Closed-form bounds for a C₂₃H₁₇ radical with four hexagons in the Hubbard model

The molecule is C₂₃H₁₇, with the SMILES [CH2]c1c2ccccc2c(C=Cc2ccccc2)c2ccccc12. Its 23 carbons, numbered in that order, have one π orbital each, and the 26 bonds are 1–2–…–17, 18–19–20–21–22–23, 2–23, 3–8, 9–18, 12–17 and 18–23. The Hamiltonian is H = −t Σ hᵢⱼ + U Σ nᵢ↑nᵢ↓, where hᵢⱼ = Σσ (c†ᵢσ cⱼσ + h.c.) hops along a bond. Here t = 1 and U = 8, so energies are in units of t.

We bracket E₀, the lowest energy of this finite lattice model with 23 π electrons, from the bond graph and its spectrum. Working figures are rounded, while bounds come from interval arithmetic.

Bounds are rounded outwards (lower ones down, upper ones up), and working figures to the nearest. Gaps and percentages come from the printed bounds.

The graph is bipartite, with the 12 atoms 1, 3, 5, 7, 9, 11, 13, 15, 17, 19, 21 and 23 on one sublattice and 11 on the other, so by Lieb's theorem the ground state has spin 1/2. Its adjacency matrix A has one zero eigenvalue, and the others are ±x, where y = x² solves y¹¹ − 26y¹⁰ + 289y⁹ − … − 336 = 0. So x = 2.51242, 2.14496, 2, 1.73205, 1.52249, 1.32049, 1 (three times), 0.81746 and 0.59746. Dropping the repulsion gives E₀ ≥ −2Σx ≥ −31.295.

At half filling the repulsion equals 4Σ(nᵢ − 1)². Give each atom all of its repulsion and half of each hop. Its d neighbours act as one orbital with hopping √d/2, so that star's lowest energy is 2 − √(4 + d). With one of degree 1, 15 of degree 2 and seven of degree 3, E₀ ≥ −0.2361 − 15×0.4495 − 7×0.6458 = −11.4992.

Langer and Mattis's bound splits H − 46 by spin, into two copies of Tσ + 2Σsᵢ(nᵢσ − ½), where Tσ is one spin's hopping and sᵢ = 2nᵢ,−σ − 1 = ±1 is conserved. With s the diagonal matrix of those signs, each is at least −½tr√(A² + 4 − 2(As + sA)). Changing sign on one sublattice reverses only the last term, so by concavity it can be dropped:
E₀ ≥ 46 − tr√(A² + 4) ≈ 46 − 2(3.21127 + 2.93272 + 2.82843 + 2.64575 + 2.51356 + 2.39660 + 3×2.23607 + 2.16061 + 2.08733) − 2 = −10.96896, and the certified bound is E₀ ≥ −10.969.

For upper bounds, let the two spins fill the negative levels of −A with opposite staggered potentials ±Δ. At Δ = 3.7, with ω = √(x² + Δ²), each eigenvalue ±x contributes −x²/ω to the hopping energy and Δ/ω to the total staggered moment.

x | eigenvalues | ω | x²/ω | Δ/ω
2.51242 | 2 | 4.472 | 1.412 | 0.827
2.14496 | 2 | 4.277 | 1.076 | 0.865
2.00000 | 2 | 4.206 | 0.951 | 0.880
1.73205 | 2 | 4.085 | 0.734 | 0.906
1.52249 | 2 | 4.001 | 0.579 | 0.925
1.32049 | 2 | 3.929 | 0.444 | 0.942
1.00000 | 6 | 3.833 | 0.261 | 0.965
0.81746 | 2 | 3.789 | 0.176 | 0.977
0.59746 | 2 | 3.748 | 0.095 | 0.987
0.00000 | 1 | 3.700 | 0.000 | 1.000

The hopping energy is −12.500, and the moment per atom is m = 0.9308. Each atom's double occupancy is (1 − mᵢ²)/4, and uneven moments only lower the total, so this spin-density wave's repulsion is at most 46(1 − m²) ≈ 6.146, and E₀ ≤ −6.353. A self-consistent unrestricted determinant reaches −6.364, with |n↑ − n↓| = 0.97 (1), 0.94 (4, 5, 6, 7, 10, 11, 13, 14, 15, 16, 17, 19, 20, 21, 22) and 0.91 (2, 3, 8, 9, 12, 18, 23) on the atoms in brackets.

A product of singlets puts the six-electron ground state on the hexagons {3, 4, 5, 6, 7, 8}, {12, 13, 14, 15, 16, 17} and {18, 19, 20, 21, 22, 23} (at most −2.0481 each) and the two-electron one on 1–2 and 10–11 (4 − √20 = −0.4721 each), and leaves one electron on atom 9. The other six bonds average to zero, so E₀ ≤ −7.088.

With the product of singlets, −10.969 ≤ E₀ ≤ −7.088, a gap of 55% of that state's binding energy from separate atoms. Redoing the closed-form constructions at other U gives:

U | E₀ ≥ | ≤ spin-density wave | ≤ product of singlets | gap to the best of these
0.5 | −28.689 | −28.425 | −25.356 | 0.93%
1 | −26.364 | −25.561 | −22.926 | 3.1%
2 | −22.469 | −19.900 | −18.700 | 13%
4 | −16.968 | −11.966 | −12.662 | 34%
16 | −6.165 | −3.231 | −3.673 | 68%